Where Temple's bound loses for ¹Σ⁺, ³Σ⁺ and ³Π in He₄H₂⁸⁺ (line, R = 1.25 bohr)

Two electrons move in the continuum around fixed nuclei: He(1), He(2), He(3), H(1), H(2) and He(4) lie on a line in that order, with spacing R, where R = 1.25. In atomic units Ĥ = h₁ + h₂ + 1/r₁₂, with h = −∇²/2 − 2/r_He(1) − 2/r_He(2) − 2/r_He(3) − 1/r_H(1) − 1/r_H(2) − 2/r_He(4). Energies omit the nuclear repulsion, 1/1.25 + 2·2/1.25 + 2·4/1.25 + 3·2/2.5 + 4/2.5 + 2·2/3.75 + 4/3.75 + 2/5 + 4/5 + 4/6.25 ≈ 18.373. The point group is C∞v, of whose rotations about the z axis only multiples of 45° are used to sort the states. In each of the sectors ¹Σ⁺ (totally symmetric), ³Σ⁺ and ³Π (transforming like x), the levels are E₀ ≤ E₁ ≤ …, with each multiplet counted once. How is a trial function's residual spread over kinetic energy, and what does weighting it gain?

Bounds are rounded outwards (lower ones and ρ down, upper ones up), and gaps and percentages come from the printed numbers. Gaps, w and w·m are rounded up, and shares of ‖r‖² down.

Certified lower bounds on the levels of h include −6.522 (1σ), −5.668 (2σ), −4.771 (3σ), −4.604 (4σ), −3.827 (1π) and −3.227 (2π). Their sums bound the levels of Ĥ, as the repulsion is positive. Bazley's projection, 1/r₁₂ ≥ (Q r₁₂ Q)⁻¹ with Q spanned by the pairs of 23 orbitals, restores part of it:

sector | some low configurations without repulsion | Bazley's E₀ ≥ | Bazley's E₁ ≥
¹Σ⁺ | (1σ)² −13.044, 1σ 2σ −12.190, (2σ)² −11.336 | −12.100 | −11.218
³Σ⁺ | 1σ 2σ −12.190, 1σ 3σ −11.293, 1σ 4σ −11.126 | −11.599 | −10.969
³Π | 1σ 1π −10.349, 1σ 2π −9.749, 2σ 1π −9.495 | −9.741 | −9.303

For a normalized ψ of K symmetrized correlated Gaussians, λ = ⟨Ĥ⟩ is an upper bound and r = (Ĥ − λ)ψ is the residual. If λ < ρ ≤ E₁, then (Ĥ − E₀)(Ĥ − ρ) ≥ 0, which gives Temple's E₀ ≥ λ − ‖r‖²/(ρ − λ). Even with half its kinetic energy, h is certified to stay above −10.9. So with T the electrons' kinetic energy and any s > 0, Ĥ + c ≥ (T + s)/2 for c = 21.8 + s/2. Dividing the product by Ĥ + c discounts the residual's short wavelengths, and gives the weighted bound E₀ ≥ λ − μ(ρ + c)/(ρ − λ) for a certified μ ≥ 2⟨r|(T + s)⁻¹|r⟩. Both norms are rounded up far enough to cover the rounding of λ.

Both norms come from m(t) = ⟨r|exp(−tT)|r⟩, in which kinetic energies above about 1/t are damped: ‖r‖² = m(0), and μ must be at least 2∫exp(−st)m(t)dt over t > 0. That integrand is convex, so trapezoids overestimate it, and any μ ≥ Σ w·m will do. The weight w is exp(−st) times the lengths of the intervals beside t, with 2/s for the unbounded one. Each sector's first table has m for several bases, and that sum for the largest, all rounded up. Its second compares some smaller bases' gaps with their error, estimated by the height δ of their λ above the best one.

¹Σ⁺ has ρ = −11.218, s = 5 and c = 24.3:

t | m, K = 16 | m, K = 64 | m, K = 256 | w | w·m
0 | 5.44 | 1.79 | 0.318 | 2.00×10⁻⁵ | 6.36×10⁻⁶
2×10⁻⁵ | not computed | not computed | 0.0305 | 0.000100 | 3.05×10⁻⁶
0.0001 | not computed | 0.544 | 0.00999 | 0.000480 | 4.80×10⁻⁶
0.0005 | 2.54 | 0.202 | 0.00298 | 0.00190 | 5.67×10⁻⁶
0.002 | 1.27 | 0.0738 | 0.00106 | 0.00941 | 9.98×10⁻⁶
0.01 | 0.425 | 0.0212 | 0.000279 | 0.0457 | 1.28×10⁻⁵
0.05 | 0.105 | 0.00435 | 4.31×10⁻⁵ | 0.148 | 6.38×10⁻⁶
0.2 | 0.0173 | 0.000549 | 4.31×10⁻⁶ | 0.203 | 8.75×10⁻⁷

The sum is at most 5.00×10⁻⁵. With μ = 5.00×10⁻⁵ and λ = −12.047602 the gap is 5.00×10⁻⁵·13.082/0.829602 ≤ 0.000789, against Temple's 0.318/0.829602 ≤ 0.384. So E₀ ∈ [−12.048391, −12.047602].

K | λ | δ | ‖r‖² | μ | Temple gap/δ | weighted gap/δ
1 | −11.251 | 0.797 | 10.6 | 0.841 | 403 | 418
2 | −11.543 | 0.505 | 11.2 | 0.600 | 68 | 48
4 | −11.816 | 0.232 | 9.82 | 0.308 | 71 | 29
8 | −11.952 | 0.0956 | 7.81 | 0.154 | 111 | 29
16 | −12.014 | 0.0336 | 5.44 | 0.0582 | 203 | 28

³Σ⁺ has ρ = −10.969, s = 5 and c = 24.3:

t | m, K = 16 | m, K = 64 | m, K = 256 | w | w·m
0 | 5.99 | 1.86 | 0.369 | 2.00×10⁻⁵ | 7.38×10⁻⁶
2×10⁻⁵ | not computed | not computed | 0.0368 | 0.000100 | 3.68×10⁻⁶
0.0001 | not computed | 0.557 | 0.0123 | 0.000480 | 5.91×10⁻⁶
0.0005 | 2.89 | 0.207 | 0.00378 | 0.00190 | 7.19×10⁻⁶
0.002 | 1.39 | 0.0855 | 0.00133 | 0.00941 | 1.26×10⁻⁵
0.01 | 0.394 | 0.0237 | 0.000349 | 0.0457 | 1.60×10⁻⁵
0.05 | 0.0875 | 0.00487 | 6.05×10⁻⁵ | 0.148 | 8.96×10⁻⁶
0.2 | 0.0139 | 0.000583 | 6.20×10⁻⁶ | 0.203 | 1.26×10⁻⁶

The sum is at most 6.30×10⁻⁵. With μ = 6.30×10⁻⁵ and λ = −11.58226 the gap is 6.30×10⁻⁵·13.331/0.61326 ≤ 0.00137, against Temple's 0.369/0.61326 ≤ 0.602. So E₀ ∈ [−11.58363, −11.58226].

K | λ | δ | ‖r‖² | μ | Temple gap/δ | weighted gap/δ
2 | −11.011 | 0.571 | 11.6 | 0.616 | 484 | 342
4 | −11.344 | 0.238 | 10.6 | 0.318 | 119 | 47
8 | −11.479 | 0.103 | 8.05 | 0.155 | 153 | 39
16 | −11.550 | 0.0323 | 5.99 | 0.0555 | 319 | 39

³Π has ρ = −9.303, s = 5 and c = 24.3 (its Gaussians also reach ³Φ, which Bazley's bound puts above −9.082):

t | m, K = 16 | m, K = 64 | m, K = 256 | w | w·m
0 | 2.60 | 0.948 | 0.229 | 2.00×10⁻⁵ | 4.58×10⁻⁶
2×10⁻⁵ | not computed | not computed | 0.0352 | 0.000100 | 3.52×10⁻⁶
0.0001 | not computed | 0.304 | 0.0132 | 0.000480 | 6.34×10⁻⁶
0.0005 | not computed | 0.128 | 0.00506 | 0.00190 | 9.62×10⁻⁶
0.002 | 0.600 | 0.0567 | 0.00224 | 0.00941 | 2.11×10⁻⁵
0.01 | 0.238 | 0.0189 | 0.000797 | 0.0457 | 3.65×10⁻⁵
0.05 | 0.0788 | 0.00470 | 0.000183 | 0.148 | 2.71×10⁻⁵
0.2 | 0.0164 | 0.000713 | 2.51×10⁻⁵ | 0.203 | 5.10×10⁻⁶

The sum is at most 0.000114. With μ = 0.000114 and λ = −9.72339 the gap is 0.000114·14.997/0.42039 ≤ 0.00407, against Temple's 0.229/0.42039 ≤ 0.545. So E₀ ∈ [−9.72746, −9.72339].

K | λ | δ | ‖r‖² | μ | Temple gap/δ | weighted gap/δ
2 | −9.313 | 0.410 | 5.45 | 0.305 | 1329 | 1116
4 | −9.561 | 0.162 | 5.01 | 0.161 | 120 | 58
8 | −9.654 | 0.0694 | 4.35 | 0.0939 | 179 | 58
16 | −9.697 | 0.0264 | 2.60 | 0.0370 | 250 | 53

At most 2.72 m(t) of ‖r‖² can lie at kinetic energies T < 1/t, so the rest lies higher. That share is shown for the largest basis, using a lower bound on its ‖r‖². The table also gives the factors by which the error and the two norms fall as K grows, and the enclosure's width relative to the ionization energy (the ion's ground energy, from a separate trial function, less this level's upper bound: −6.520 + 12.047 = 5.527 for ¹Σ⁺, −6.520 + 11.582 = 5.062 for ³Σ⁺, −6.520 + 9.723 = 3.203 for ³Π).

sector | share of ‖r‖² | K | δ falls by | μ by | ‖r‖² by | width | seconds for the largest basis
¹Σ⁺ | 1 − 2.72·0.0305/0.316 ≥ 73% at T > 50000 | 4 → 16 | 6.9 | 5.3 | 1.8 | 0.014% | 66
³Σ⁺ | 1 − 2.72·0.0368/0.368 ≥ 72% at T > 50000 | 4 → 16 | 7.4 | 5.7 | 1.8 | 0.027% | 54
³Π | 1 − 2.72·0.0132/0.228 ≥ 84% at T > 10000 | 4 → 16 | 6.1 | 4.4 | 1.9 | 0.13% | 130